Heat-bath dynamics of the 4-state Potts chain

Each site of an infinite chain has one of the colours a, b, c, d. A configuration's weight has a factor 2 for each pair of equal neighbours and 1/2 for each a. At rate 1 each site is redrawn given all the others. Bound the generator's gap Δ in equilibrium.

All bounds are rounded outwards (lower ones down, upper ones up). The percentage width comes from the printed bounds, as does the percentage after “at least”, which is rounded down.

Minus the generator is H = Σhᵢ, with projectors hᵢ = 1 − (conditional average over site i). In each context, with a dot for that site, the odds of a:b:c:d are
2:1:1:1 in a·a
1:2:1:1 in a·b b·a
1:1:2:1 in a·c c·a
1:1:1:2 in a·d d·a
1:8:2:2 in b·b
1:4:4:2 in b·c c·b
1:4:2:4 in b·d d·b
1:2:8:2 in c·c
1:2:4:4 in c·d d·c
1:2:2:8 in d·d

Path coupling gives Δ ≥ κ if a one-site difference between two copies always heals faster, by κ, than it spreads. The difference heals at rate 1, and spreads at the total variation by which it shifts a neighbour's law. When the site beyond is a, b, c, d, that is:
difference | either side | worst total
a/b | 1/5, 14/65, 9/55, 9/55 | 28/65
a/c | 1/5, 9/55, 14/65, 9/55 | 28/65
a/d | 1/5, 9/55, 9/55, 14/65 | 28/65
b/c | 1/5, 36/143, 36/143, 2/11 | 72/143
b/d | 1/5, 36/143, 2/11, 36/143 | 72/143
c/d | 1/5, 2/11, 36/143, 36/143 | 72/143
So κ = 1 − 72/143 = 71/143.

H² is H plus anticommutators, and only nearby ones can be negative. They obey {hᵢ,hⱼ} ≥ −c(hᵢ + hⱼ), with c the largest canonical correlation below 1 between the two sites, given the rest. The leading cases, one for each nonzero value:
context | joint weights | c²
a··a | [[2,1,1,1], [1,2,1,1], [1,1,2,1], [1,1,1,2]] | 1/25
a··b | [[2,4,2,2], [1,8,2,2], [1,4,4,2], [1,4,2,4]] | (55x − 2)(3575x² − 258x + 4) = 0, x = 0.04962
b··b | [[1,2,1,1], [2,16,4,4], [1,4,4,2], [1,4,2,4]] | (121x − 4)(511225x² − 37964x + 400) = 0, x = 0.06155
b··c | [[1,1,2,1], [2,8,8,4], [1,2,8,2], [1,2,4,4]] | 0.05227
So c ≤ 0.249: H² ≥ (1 − 2c)H gives Δ ≥ 0.502.

The transfer matrix on a, b, c, d is [[2,2,2,2], [1,4,2,2], [1,2,4,2], [1,2,2,4]]/2. From (x − 1)²(2x² − 10x + 5) = 0 its top eigenvalue is (5 + √15)/2, with left vector (1, 2.291, 2.291, 2.291) and right (1, 1.145, 1.145, 1.145). Unrounded, these give P(aa) = 0.025, P(ab) = 0.029, P(ac) = 0.029, P(ad) = 0.029, P(ba) = 0.029, P(bb) = 0.133, P(bc) = 0.067, P(bd) = 0.067, P(ca) = 0.029, P(cb) = 0.067, P(cc) = 0.133, P(cd) = 0.067, P(da) = 0.029, P(db) = 0.067, P(dc) = 0.067, P(dd) = 0.133.

Upper bounds. A test function Σₓe^(ikx)uₓ gives Δ ≤ f/S, its Dirichlet form over its variance, per site. Below, [w] is 1 where the string w occurs and 0 elsewhere. For u = [bb] at k = 0, f sums probability × rate × |change|² over one direction of each move that contributes: a(b→a)b 0.01312 × 1/5 × 1; a(c→b)b 0.006559 × 2/5 × 1; a(d→b)b 0.006559 × 2/5 × 1; b(b→a)a 0.01312 × 1/5 × 1; b(b→a)b 0.06011 × 1/13 × 4; b(b→a)c 0.03005 × 1/11 × 1; b(b→a)d 0.03005 × 1/11 × 1; b(c→b)a 0.006559 × 2/5 × 1; b(c→b)b 0.01503 × 8/13 × 4; b(c→b)c 0.03005 × 4/11 × 1; b(c→b)d 0.01503 × 4/11 × 1; b(d→b)a 0.006559 × 2/5 × 1; b(d→b)b 0.01503 × 8/13 × 4; b(d→b)c 0.01503 × 4/11 × 1; b(d→b)d 0.03005 × 4/11 × 1; c(b→a)b 0.03005 × 1/11 × 1; c(c→b)b 0.03005 × 4/11 × 1; c(d→b)b 0.01503 × 4/11 × 1; d(b→a)b 0.03005 × 1/11 × 1; d(c→b)b 0.01503 × 4/11 × 1; d(d→b)b 0.03005 × 4/11 × 1. S is the Fourier sum of the covariances at all distances, and both come from unrounded values. The best few distinct bounds from each length of string, with k the best multiple of π/2 or π/3 for each u:
u | mean | covariance at distance 0, 1, … | k | S | f | Δ ≤
[a] | 0.113 | 0.100, 0.0127, 0.00161 | 0 | 0.129 | 0.0967 | 0.750
[b] | 0.296 | 0.208, 0.0459, 0.0102 | 0 | 0.3263 | 0.1887 | 0.579
[a] − [b] | −0.183 | 0.375, 0.0670, 0.0129 | 0 | 0.541 | 0.350 | 0.647
[b] − [c] | 0 | 0.592, 0.133, 0.0301 | 0 | 0.936 | 0.534 | 0.571
[aa] | 0.0254 | 0.0248, 0.00508, 0.000645 | 0 | 0.0364 | 0.0452 | 1.25
[bb] | 0.133 | 0.116, 0.0423, 0.00932 | 0 | 0.2242 | 0.1847 | 0.824
Optimizing u on 2, 3, 4 sites (12, 48, 192 parameters, 0.1 s) gives Δ ≤ 0.5703, 0.5697, 0.5697 at k = 0.

Lower bounds. Let εₘ be the least nonzero level of m consecutive terms with the worst fixed boundary. Terms more than 1 apart commute, so their products are ≥ 0, and ‖h‖ ≤ 1. Squaring the block and adding its translates, as Knabe did, then gives Δ ≥ (mεₘ − 1)/(m − 1). Gosset and Mozgunov's weights j(m + 1 − j) on the terms give (25/21)(ε₄ − 1/5) at m = 4. A semidefinite program also finds a γ for which H² − γH splits into positive m-term pieces and positive distant products, so Δ ≥ γ.
m | largest matrix | εₘ ≥ | that boundary | Knabe | Gosset–Mozgunov | unknowns in the program | γ | seconds
2 | 16 | 0.7519 | b…b | 0.5038 | 0.5038 | 96 | 0.552 | 0.07
3 | 64 | 0.6679 | b…b | 0.501 | 0.510 | 1920 | 0.5666 | 3
4 | 256 | 0.6316 | b…b | 0.5088 | 0.513 | – | not run | 0.4

So 0.5666 ≤ Δ ≤ 0.5697, a width of 0.54% of the upper bound. The level ε₄ exceeds Δ by at least 10%.